Is there a complete gap above band 1 of a hexagonal lattice with plane group p6mm?

An atom in the infinite continuum has H = −∇² + V with

V = −2 [cos x + cos y + cos(x − y)] + 1.5 [cos(2x − y) + cos(x − 2y) + cos(x + y)] + [cos(4x − 2y) + cos(2x − 4y) + cos(2x + 2y)].

The coordinates are the phases bᵢ·r of the cell's reciprocal basis, so ∇² = ∂x² + ∂x∂y + ∂y², with energies in units of ħ²b₁²/2m. Reciprocal vectors G = (h, j) have integer entries, and |G|² = h² + hj + j². Bound Δ = min E₂(k) − max E₁(k), over the whole Brillouin zone of the primitive cell.

Bounds are rounded outwards (lower ones down, upper ones up), and squared distances are rounded up. Percentages and bounds on Δ come from the printed numbers, unless marked “before rounding” or “by slope”.

Term by term V ≥ −(2×3 + 1.5×3 + 1×3) = −13.5, and subdividing the cell proves V ≥ v = −4.86. Treated as separate oscillators (uncertified), the wells give no gap above band 1, to the digits shown.

well at (in units of π) | per primitive cell | V | curvatures κ | quanta √(2κ) | lowest level
(0, 0.38) | 6 | −4.86 | 7.63, 12.6 | 3.91, 5.02 | −0.40

Symmetry and time reversal leave 1/12 of the zone, a triangle with corners Γ = (0, 0), M = (1/2, 0) and K = (1/3, 1/3), where |k|² ≤ 1/3. Plane waves up to a cutoff give upper bounds. On the rest H(k) ≥ d(G) = (|G| − |k|max)² − 4.86. If every d exceeds −1.6, subtracting Σ V|G⟩⟨G|V/(d + 1.6) over them (Schur) gives a lower matrix, whose levels below −1.6 are lower bounds at every k. Where a coarse search puts the edges, the two matrices give:

G² up to | waves | least d | E₁ at K | E₂ at M
3 | 13 | (√4 − 0.577)² − 4.86 ≈ −2.8 | ≤ −2.191, no lower bound | ≤ −1.291, no lower bound
4 | 19 | (√7 − 0.577)² − 4.86 ≈ −0.6 | [−4.561, −2.248] | [−3.622, −1.551]
13 | 55 | (√16 − 0.577)² − 4.86 ≈ 6.9 | [−2.500, −2.464] | [−1.741, −1.683]
27 | 97 | (√28 − 0.577)² − 4.86 ≈ 17.4 | [−2.4869, −2.4854] | [−1.7187, −1.7150]
49 | 187 | (√52 − 0.577)² − 4.86 ≈ 39.2 | [−2.486502, −2.486493] | [−1.717684, −1.717656]

With 187 waves, the symmetry points and corners show that Δ ≤ −1.717 + 2.487 = 0.77:

k | levels for V = 0 | E₁ | E₂
Γ | 0, 1 (×6) | [−2.493, −2.492] | [−1.697, −1.696]
M | 1/4 (×2) | [−2.488, −2.487] | [−1.718, −1.717]
K | 1/3 (×3) | [−2.487, −2.486] | [−1.713, −1.712]

In between, use that H(k) − |k|² is affine in k. Cut the domain into six cells and freeze the lowest state of each centre. Its energy is at least E₁ and convex in k, so the corners prove E₁ ≤ −2.458, as the worst cell keeps the better bound that the same test gave on a larger cell, from which it was cut:

corners | top Ritz value there | bound kept from a larger cell
Γ, (1/4, 0), (1/6, 1/6) | −2.463, −2.480, −2.473 | –
(1/6, 1/6), (1/3, 1/12), K | −2.472, −2.478, −2.455 | −2.458 on (1/6, 1/6), M, K
(1/4, 0), (1/3, 1/12), (1/6, 1/6) | −2.483, −2.480, −2.482 | –
(1/4, 0), M, (1/3, 1/12) | −2.473, −2.470, −2.485 | –
(1/3, 1/12), (5/12, 1/6), K | −2.471, −2.484, −2.470 | –
(1/3, 1/12), M, (5/12, 1/6) | −2.480, −2.480, −2.479 | –

For E₂, cut the domain afresh, and in each cell add to the lower matrix a large multiple of the projector on the centre's lowest state. That has rank one, so the least eigenvalue μ is still at most E₂. For any point c, μ − |k − c|² is concave in k, so its least value at the corners bounds the whole cell. With rounded entries this gives E₂ ≥ −1.753:

corners | μ there | c | squared distance to c | least difference
Γ, (1/4, 0), (1/6, 1/6) | −1.722, −1.715, −1.723 | (0.08, 0.08) | 0.020, 0.022, 0.023 | −1.746
(1/6, 1/6), (1/3, 1/12), (1/4, 1/4) | −1.715, −1.717, −1.720 | (0.26, 0.18) | 0.011, 0.008, 0.005 | −1.726
(1/4, 0), (1/3, 1/12), (1/6, 1/6) | −1.711, −1.721, −1.710 | (0.29, 0.08) | 0.012, 0.003, 0.013 | −1.724
(1/4, 0), M, (1/3, 1/12) | −1.722, −1.732, −1.715 | (0.4, 0) | 0.023, 0.010, 0.006 | −1.745
(1/4, 1/4), (1/3, 1/12), K | −1.715, −1.722, −1.727 | (0.33, 0.22) | 0.005, 0.019, 0.014 | −1.741
(1/3, 1/12), M, K | −1.723, −1.723, −1.739 | (0.4, 0.2) | 0.026, 0.030, 0.014 | −1.753

Conversely, E₁ ≥ −2.486502 at K and E₂ ≤ −1.717656 at M, so Δ ≤ 0.768846. The slack is the distance to that, as a share of its size. Now bisect the worst cell repeatedly, each half keeping its parent's bound if that is better. Here the corner values and distances aren't rounded. For comparison, the last column uses only that √(E + 4.86) has slope at most 1 in k, with at least as many cells.

cells | max E₁ ≤ | min E₂ ≥ | Δ ≥ | slack | time | Δ ≥, by slope
1 + 1 | −2.372 | −1.863 | 0.509 | 34% | 31 ms | −1.524
6 + 6 | −2.458 | −1.752 | 0.706 | 8.2% | 0.2 s | −0.333
24 + 24 | −2.4817 | −1.7218 | 0.7599 | 1.2% | 1.0 s | 0.222
100 + 100 | −2.48598 | −1.71772 | 0.76826 | 0.076% | 4.3 s | 0.498
400 + 100 | −2.486491 | −1.717716 | 0.768775 | 0.0092% | 7.1 s | 0.638

So 0.768775 ≤ Δ ≤ 0.768846, and the gap is complete. Before rounding, the cutoff's uncertainty in the two levels behind the upper bound makes up 51% of this interval. Discarding the cells whose bounds rule them out puts the minimum within 0.096 of M, up to symmetry.

The same proof at other depths gives:

V scaled by | max E₁ | min E₂ | Δ
0.25 | [−0.260, −0.259] | [0.195, 0.196] | [0.454, 0.456]
0.5 | [−0.954, −0.952] | [−0.286, −0.285] | [0.666, 0.669]
0.75 | [−1.702, −1.698] | [−0.958, −0.956] | [0.740, 0.746]
1 | [−2.486502, −2.486491] | [−1.717716, −1.717656] | [0.768775, 0.768846]